Replacing the long-range repulsion in a C₉H₉ radical with one hexagon by a short-range lower bound

The molecule is C₉H₉, with the SMILES [CH2]c1ccccc1C=C. Its nine carbons, numbered in that order, have one π orbital each, and the nine bonds are 1–2–…–9 and 2–7. The Hamiltonian is H = −t Σ hᵢⱼ + U Σ nᵢ↑nᵢ↓ + Σ Vᵢⱼ(nᵢ − 1)(nⱼ − 1), where hᵢⱼ = Σσ (c†ᵢσ cⱼσ + h.c.) hops along a bond. Here t = 2.4 eV and U = 11.26 eV. The geometry is idealized as flat, with bonds of 1.4 Å, regular rings, radial bonds from the rings and 120° angles in the chains; 2–7–8–9 is trans. The last sum has each pair of atoms once. At r Å apart, Vᵢⱼ is Ohno's form U/√(1 + (Ur/14.4)²) rounded to 0.01 eV, which at the shortest distances gives 7.59 eV at 1.40 Å, 5.25 eV at 2.425 Å and 4.68 eV at 2.80 Å.

E₀ is the lowest energy of this finite Pariser–Parr–Pople model with nine π electrons. How much of the repulsion can a short-range model keep, while staying below it as an operator?

Bounds are rounded outwards (lower ones down, upper ones up), and the uniform repulsion W is rounded down. Errors come from the printed numbers.

Up to one-body terms the repulsion is ½Σᵢⱼ Vᵢⱼnᵢnⱼ, with Vᵢᵢ = U. Some of its rows are:
atom 1: 11.26, 7.59, 5.25, 3.67, 3.28, 3.67, 5.25, 4.68, 3.28
atom 2: 7.59, 11.26, 7.59, 5.25, 4.68, 5.25, 7.59, 5.25, 3.67
atom 3: 5.25, 7.59, 11.26, 7.59, 5.25, 4.68, 5.25, 3.67, 2.87
atom 4: 3.67, 5.25, 7.59, 11.26, 7.59, 5.25, 4.68, 3.28, 2.77
atom 5: 3.28, 4.68, 5.25, 7.59, 11.26, 7.59, 5.25, 3.67, 3.28
atom 6: 3.67, 5.25, 4.68, 5.25, 7.59, 11.26, 7.59, 5.25, 4.68
atom 7: 5.25, 7.59, 5.25, 4.68, 5.25, 7.59, 11.26, 7.59, 5.25
atom 8: 4.68, 5.25, 3.67, 3.28, 3.67, 5.25, 7.59, 11.26, 7.59

Put xᵢ = nᵢ − 1, so that Σxᵢ = 0; all eigenvalues below are on such neutral vectors. If V − W is positive semidefinite on them, dropping ½x·(V − W)x can only lower the energy. This is Onsager's argument, and it leaves the repulsion W and a one-body potential. The simpler model's ground state, tried in the full H, also gives an upper bound. A uniform on-site W can be as large as V's least eigenvalue, 1.697 eV, whose charge pattern is (0.15, −0.49, 0.30, −0.26, 0.27, −0.35, 0.55, −0.26, 0.10). With W = 1.69 eV, the dropped term's mean in H's numerical ground state is spread over V's eigenvectors as follows.

eigenvalue v | ⟨x²⟩ along it | ½(v − 1.69)⟨x²⟩
1.697 | 0.7860 | 0.003
2.493 | 0.6220 | 0.250
2.735 | 0.5584 | 0.292
3.752 | 0.5328 | 0.549
5.354 | 0.3034 | 0.556
7.161 | 0.2178 | 0.596
11.366 | 0.1461 | 0.707
14.062 | 0.0860 | 0.532

A small semidefinite program then chooses, for each of three ranges, a W that is positive semidefinite on neutral vectors and makes that mean nearly least, and V − W ⪰ 0 is checked exactly after rounding. The table has each entry where some W isn't 0.

atom or pair | V | W on-site | W up to one bond | W up to two bonds
1 | 11.26 | 5.89 | 5.96 | 6.75
2 | 11.26 | 0.41 | 4.25 | 5.81
3 | 11.26 | 3.59 | 3.76 | 6.16
4 | 11.26 | 0.37 | 5.20 | 5.84
5 | 11.26 | 3.39 | 6.08 | 6.58
6 | 11.26 | 0.67 | 4.39 | 5.40
7 | 11.26 | 1.81 | 4.07 | 6.08
8 | 11.26 | 1.02 | 5.07 | 4.11
9 | 11.26 | 5.38 | 6.75 | 5.98
1–2 | 7.59 | 0 | 1.86 | 2.95
2–3 | 7.59 | 0 | 1.36 | 2.41
2–7 | 7.59 | 0 | 1.47 | 2.54
3–4 | 7.59 | 0 | 1.46 | 2.45
4–5 | 7.59 | 0 | 2.40 | 2.68
5–6 | 7.59 | 0 | 2.00 | 2.52
6–7 | 7.59 | 0 | 1.23 | 2.28
7–8 | 7.59 | 0 | 1.34 | 2.36
8–9 | 7.59 | 0 | 2.56 | 1.59
1–3 | 5.25 | 0 | 0 | 1.14
1–7 | 5.25 | 0 | 0 | 1.03
2–4 | 5.25 | 0 | 0 | 0.15
2–6 | 5.25 | 0 | 0 | 0.30
2–8 | 5.25 | 0 | 0 | 0.64
3–5 | 5.25 | 0 | 0 | 0.66
3–7 | 5.25 | 0 | 0 | 0.59
4–6 | 5.25 | 0 | 0 | 0.26
5–7 | 5.25 | 0 | 0 | 0.63
6–8 | 5.25 | 0 | 0 | 0.26
7–9 | 5.25 | 0 | 0 | 0.73

Each interacting model's energy is certified by Barta's inequality in Lieb's cone of spin-reflection-positive states, in about 0.1 s. The best determinant found gives −18.194 eV, which is 1.129 eV above the last row's upper bound. Errors are measured from that bound, as shares of this correlation energy.

W | largest eigenvalue of V − W | dropped term's mean in H's state | Σ⟨nᵢ↑nᵢ↓⟩ in the simpler model | E₀ ≥ | E₀ ≤ | lower bound's error
none (Hartree) | 14.06 | 6.232 | 2.17 | −26.889 | −17.756 | 670%
uniform on-site | 12.37 | 3.485 | 1.93 | −23.421 | −18.535 | 363%
on-site | 11.76 | 2.636 | 1.80 | −22.413 | −18.743 | 274%
up to one bond | 6.15 | 1.041 | 1.72 | −20.435 | −19.245 | 98%
up to two bonds | 5.75 | 0.455 | 1.67 | −19.813 | −19.283 | 43%
all of V | 0.00 | 0.000 | 1.63 | −19.324 | −19.323 | –

Cutting V off in the fluctuations x, while keeping the one-body potential, isn't safe. Taking U alone or U and the bonds' Vᵢⱼ as W leaves least eigenvalues of −9.56 and −10.59 eV in V − W, and gives energies of about −11.011 and −24.181 eV, the first of which is above E₀.